Quantum bond vibrations in a C₁₆H₁₂ skeleton with one four-membered ring, one five-membered ring and one seven-membered ring

In a Su–Schrieffer–Heeger model without Coulomb terms, 16 π electrons in all, each of spin ½, move on 16 carbon atoms, bonded along 1–2–3–4–5–6–7–8–9–10–11–12–13–14–3, 5–13, 6–9, 11–15–16. The one-electron matrix h has −t on each of the 18 bonds, and each t is the coordinate of its own untruncated oscillator, with the potential (t − 1)²/κ and the quantum ω. In units of an unstrained bond's hopping, κ = 0.8 and ω = 0.05. Enclose the ground energy E, counted from the free oscillators' zero-point energy.

Bounds are rounded outwards (lower ones down, upper ones up), and both terms of a bond's energy are rounded so as to lower it. The tables' gaps come from the printed numbers.

At t = 1, det(x + h) = x¹⁶ − 18x¹⁴ + 125x¹² − 2x¹¹ − 425x¹⁰ + 18x⁹ + 744x⁸ − 54x⁷ − 656x⁶ + 64x⁵ + 272x⁴ − 30x³ − 43x² + 4x + 1. The occupied Hückel levels are −2.504, −2.073, −1.860, −1.413, −0.954, −0.726, −0.625, −0.229, which before rounding give −20.764. A Lewis structure that doubles 1–2, 3–14, 4–5, 6–9, 7–8, 10–11, 12–13, 15–16, at t = 1.8, gives E ≤ −8·2.8 = −22.4.

At any geometry the electrons' energy is at least −tr|X|, with X = h − μ, and tr|X| ≤ tr(A + XA⁻¹X)/2 for every matrix A > 0. That is quadratic in the t's, so H lies above a set of softened harmonic oscillators. For μ = 0 and a diagonal A, each atom adds −A/2. A bond gains −ct², with c the mean of 1/A on its two atoms, and its ground energy is −c/(1 − κc) + (ω/2)(√(1 − κc) − 1).
A = 2.3, as in McClelland's bound, gives E ≥ −16·1.15 − 18(0.6667 + 0.0049) = −30.4888. Better, take A = 1.7 on the two atoms with one bond, 2.2 on the eight atoms with two bonds and 2.6 on the six atoms with three bonds:
two bonds of type 1–2: c = 195/374, 1 − κc = 109/187, energy −0.8945 − 0.006
one bond of type 2–2: c = 5/11, 1 − κc = 7/11, energy −0.7143 − 0.0051
twelve bonds of type 2–3: c = 60/143, 1 − κc = 95/143, energy −0.6316 − 0.0047
three bonds of type 3–3: c = 5/13, 1 − κc = 9/13, energy −0.5556 − 0.0042
So E ≥ −(2·1.7 + 8·2.2 + 6·2.6)/2 − 2·0.9005 − 1·0.7194 − 12·0.6363 − 3·0.5598 = −30.1354.

From above, relaxing the bonds to t = 1 + κp, with p the bond order, moves the levels to −3.57, −2.96, −2.69, −2.09, −1.59, −1.28, −1.05, −0.56, at an elastic cost of 5.472. From the unrounded levels, that determinant gives E ≤ −26.116, and mixing in states with one phonon and one electron–hole pair gives E ≤ −26.150 (40 ms). The unrounded levels' HOMO–LUMO gap goes from 0.349 to 0.984. The tables give upper minus lower bound relative to the upper bound's gain over Hückel, here 5.386. The choice A = |X|, with μ at the Fermi level, makes the inequality exact at one geometry. At the relaxed one its diagonal is 1.64, 2.07, 2.26, 1.81, 2.25, 2.00, 1.85, 1.80, 2.13, 1.92, 2.24, 1.85, 2.25, 1.82, 2.08, 1.63. The first two rows are worked above, and the last bound is a separate certificate with a full matrix A.
A | E ≥ | gap
a number | −30.4888 | 81%
by number of bonds | −30.1354 | 74%
|X| with every t ≈ 1.46 | no bound: the oscillators are unstable | undefined
|X| at the relaxed geometry | no bound: the oscillators are unstable | undefined
optimized (0.4 s) | −26.287 | 2.5%

The optimized A leaves frequencies of 0.14 to 0.84 times ω. Against the determinant it loses 0.171, 3.0% of that in the potential's minimum and 97.0% in zero-point energy, while the phonon admixture gains 0.034. Uncertified:
bonds | Hückel p | relaxed t | mean t in the lower bound
1–2 | 0.90 | 1.75 | 1.74
2–3 | 0.42 | 1.27 | 1.28
3–4 | 0.64 | 1.57 | 1.54
3–14 | 0.54 | 1.41 | 1.43
4–5 | 0.54 | 1.41 | 1.42
5–6 | 0.62 | 1.56 | 1.53
5–13 | 0.41 | 1.28 | 1.29
6–7 | 0.35 | 1.20 | 1.23
6–9 | 0.44 | 1.36 | 1.34
7–8 | 0.80 | 1.72 | 1.69
8–9 | 0.31 | 1.17 | 1.19
9–10 | 0.74 | 1.63 | 1.61
10–11 | 0.49 | 1.37 | 1.38
11–12 | 0.67 | 1.58 | 1.56
11–15 | 0.43 | 1.28 | 1.28
12–13 | 0.53 | 1.40 | 1.41
13–14 | 0.65 | 1.57 | 1.54
15–16 | 0.89 | 1.75 | 1.74

one change | range of relaxed t | E ≥, relaxed A | E ≥, optimized A | E ≤ | gap
ω = 0.03 | as above | unstable | −26.221 | −26.137 | 1.6%
ω = 0.3 | as above | unstable | −27.051 | −26.294 | 14%
ω = 0.5 | as above | unstable | −27.604 | −26.389 | 22%
ω = 1 | as above | unstable | −28.859 | −26.576 | 39%
κ = 0.1 | 1.03 to 1.09 | −21.449 | −21.449 | −21.425 | 3.6%
κ = 0.2 | 1.05 to 1.18 | −22.135 | −22.135 | −22.089 | 3.5%
κ = 0.3 | 1.08 to 1.27 | −22.822 | −22.821 | −22.758 | 3.2%
κ = 1.2 | 1.24 to 2.14 | unstable | −29.116 | −28.921 | 2.4%
κ = 1.5 | 1.30 to 2.43 | unstable | −31.271 | −31.037 | 2.3%